The equation of state of the spinless t–V model on the ladder with unequal legs

Spinless fermions move on an infinite one-dimensional lattice with sites A and B in each cell. Each cell's bonds, with the far end's cell offset in brackets, are of three types:
  α (one leg): A–A(1), with t = 1, V = 2
  β (the other leg): B–B(1), with t = 0.7, V = 1.4
  γ (rungs): A–B, with t = 0.25, V = 0.5
Each site has three bonds.

  H = Σ_bonds [−t T_ij + V n_i n_j],

with T_ij = c†_i c_j + h.c. and n_i = c†_i c_i. Let e(n) be the ground-state energy per site at n fermions per site. What do bounds on it prove about the chemical potential, the charge gap at n = 1/2 and phase separation?

Bounds are rounded outwards (lower ones down, upper ones up), and the lines' intercepts down. Percentages come from the printed numbers.

Lower bounds come from Anderson's argument. In a symmetry-averaged state equivalent terms have equal means, so one cell of H − μ Σ n_i has the same mean as any cluster operator h with the same total coefficient for each type of term. That mean is at least the lowest level of h over all particle numbers. The coefficients are optimized on the sites A0 B0 A1 B1 A2 B2, and then on A0 B0 A1 B1 A2 B2 A3 B3 A4 B4 A5 B5 A6, in 3 s a point. Sites are named by position, so B1 is site B of cell 1. Upper bounds are from matrix-product states of bond dimension up to 56. The gap between the two is given relative to the energy that the upper bound gains over uncorrelated sites, filled at random.

At n = 1/2, with sites numbered from 1 as listed, the coefficients on six sites, at μ = 1.9, round to
  h = −(T_13 + T_35)/2 − 0.7(T_24 + T_46)/2 − 0.25 T_34 + 2(n_1 n_3 + n_3 n_5)/2 + 1.4(n_2 n_4 + n_4 n_6)/2 − 0.17(n_1 n_2 + n_5 n_6)/2 + 0.67 n_3 n_4 − 0.79(n_1 + n_5)/2 − 1.11 n_3 − 0.71(n_2 + n_6)/2 − 1.19 n_4.
With 0, 1, 2, … fermions the lowest levels are about 0.00, −1.69, −2.659, −2.663, −2.662, −1.87, 0.10. The proved minimum gives e ≥ [−2.6634 + 1.9]/2 = −0.3817. A separate certificate, not shown, has less rounded coefficients, and its own minimum over all particle numbers gives −0.3806.

The table's other lower bounds, including all those on 13 sites, come from separate certificates that are not shown. Unless stated otherwise, what follows uses the better lower bound in each row. Each certificate holds at every density, as a line of slope μ below e(n).
n | lower bound, 6 sites | lower bound, 13 sites | upper bound | uncorrelated sites | gap | the better bound's line
1/6 | −0.3485 | −0.2927 | −0.2819 | 0.0542 | 3.2% | −0.0986 − 1.165n
1/4 | −0.4447 | −0.3825 | −0.3650 | 0.1219 | 3.6% | −0.1848 − 0.791n
1/3 | −0.5407 | −0.4290 | −0.4070 | 0.2167 | 3.5% | −0.3417 − 0.262n
3/8 | −0.5289 | −0.4298 | −0.4055 | 0.2742 | 3.6% | −0.5135 + 0.223n
1/2 | −0.3806 | −0.3079 | −0.2826 | 0.4875 | 3.3% | −1.3049 + 1.994n
2/3 | 0.1093 | 0.1981 | 0.2201 | 0.8667 | 3.4% | −2.4359 + 3.951n
3/4 | 0.4850 | 0.5504 | 0.5649 | 1.0969 | 2.7% | −2.8036 + 4.472n
5/6 | 0.8609 | 0.9310 | 0.9414 | 1.3542 | 2.5% | −3.2124 + 4.972n
7/8 | 1.1332 | 1.1576 | 1.1652 | 1.4930 | 2.3% | −3.9857 + 5.878n
Exactly, e(0) = 0 and e(1) = 1.95.

Since e is convex, its slopes on either side of n lie between those of any chords to a lower and a higher density. The best chords give:
  n = 1/6: μ ≥ (−0.2927 − 0)/(1/6) ≥ −1.76 and μ ≤ (−0.3650 + 0.2927)/(1/12) ≤ −0.86
  n = 1/4: μ ≥ (−0.3825 + 0.2819)/(1/12) ≥ −1.21 and μ ≤ (−0.4070 + 0.3825)/(1/12) ≤ −0.29
  n = 1/3: μ ≥ (−0.4290 + 0.3650)/(1/12) ≥ −0.77 and μ ≤ (−0.4055 + 0.4290)/(1/24) ≤ 0.57
  n = 3/8: μ ≥ (−0.4298 + 0.3650)/0.125 ≥ −0.52 and μ ≤ (−0.2826 + 0.4298)/0.125 ≤ 1.18
  n = 1/2: μ ≥ (−0.3079 + 0.4055)/0.125 ≥ 0.78 and μ ≤ (0.2201 + 0.3079)/(1/6) ≤ 3.17
  n = 2/3: μ ≥ (0.1981 + 0.2826)/(1/6) ≥ 2.88 and μ ≤ (0.5649 − 0.1981)/(1/12) ≤ 4.41
  n = 3/4: μ ≥ (0.5504 − 0.2201)/(1/12) ≥ 3.96 and μ ≤ (0.9414 − 0.5504)/(1/12) ≤ 4.70
  n = 5/6: μ ≥ (0.9310 − 0.5649)/(1/12) ≥ 4.39 and μ ≤ (1.1652 − 0.9310)/(1/24) ≤ 5.63
  n = 7/8: μ ≥ (1.1576 − 0.9414)/(1/24) ≥ 5.18 and μ ≤ (1.95 − 1.1576)/0.125 ≤ 6.34
The charge gap at n = 1/2, the jump of the slope, is at most 3.17 − 0.78 = 2.39. Chords cannot show that it is positive.

If two densities coexist, e is linear between them. That rules out these pairs, and any that enclose them:
  0 and 1/4: mixed with weights 1/3 and 2/3, they have energy at least −0.2550, but e(1/6) ≤ −0.2819;
  1/6 and 1/3: mixed with weights 1/2 and 1/2, they have energy at least −0.3609, but e(1/4) ≤ −0.3650;
  1/3 and 1/2: mixed with weights 3/4 and 1/4, they have energy at least −0.3988, but e(3/8) ≤ −0.4055;
  3/8 and 2/3: mixed with weights 4/7 and 3/7, they have energy at least −0.1607, but e(1/2) ≤ −0.2826;
  1/2 and 3/4: mixed with weights 1/3 and 2/3, they have energy at least 0.2643, but e(2/3) ≤ 0.2201;
  3/4 and 7/8: mixed with weights 1/3 and 2/3, they have energy at least 0.9552, but e(5/6) ≤ 0.9414;
  5/6 and 1: mixed with weights 3/4 and 1/4, they have energy at least 1.1857, but e(7/8) ≤ 1.1652.

At a given μ the density minimizes e − μn. A line a + sn and a trial value Φ of e − μn then require a + (s − μ)n ≤ Φ.
  At μ = 0 the state with n = 1/3 reaches −0.4070, so n ≥ (−0.4070 + 0.1848)/(−0.791) ≥ 0.28 and n ≤ (−0.4070 + 1.3049)/1.994 ≤ 0.46.
  At μ = 1.5 the state with n = 1/2 reaches −1.0326, so n ≥ (−1.0326 + 0.5135)/(0.223 − 1.5) ≥ 0.40 and n ≤ (−1.0326 + 1.3049)/(1.994 − 1.5) ≤ 0.56.
  At μ = 3 the state with n = 1/2 reaches −1.7826, so n ≥ (−1.7826 + 1.3049)/(1.994 − 3) ≥ 0.47 and n ≤ (−1.7826 + 2.4359)/(3.951 − 3) ≤ 0.69.
  At μ = 4.5 the state with n = 3/4 reaches −2.8101, so n ≥ (−2.8101 + 2.4359)/(3.951 − 4.5) ≥ 0.68 and n ≤ (−2.8101 + 3.2124)/(4.972 − 4.5) ≤ 0.86.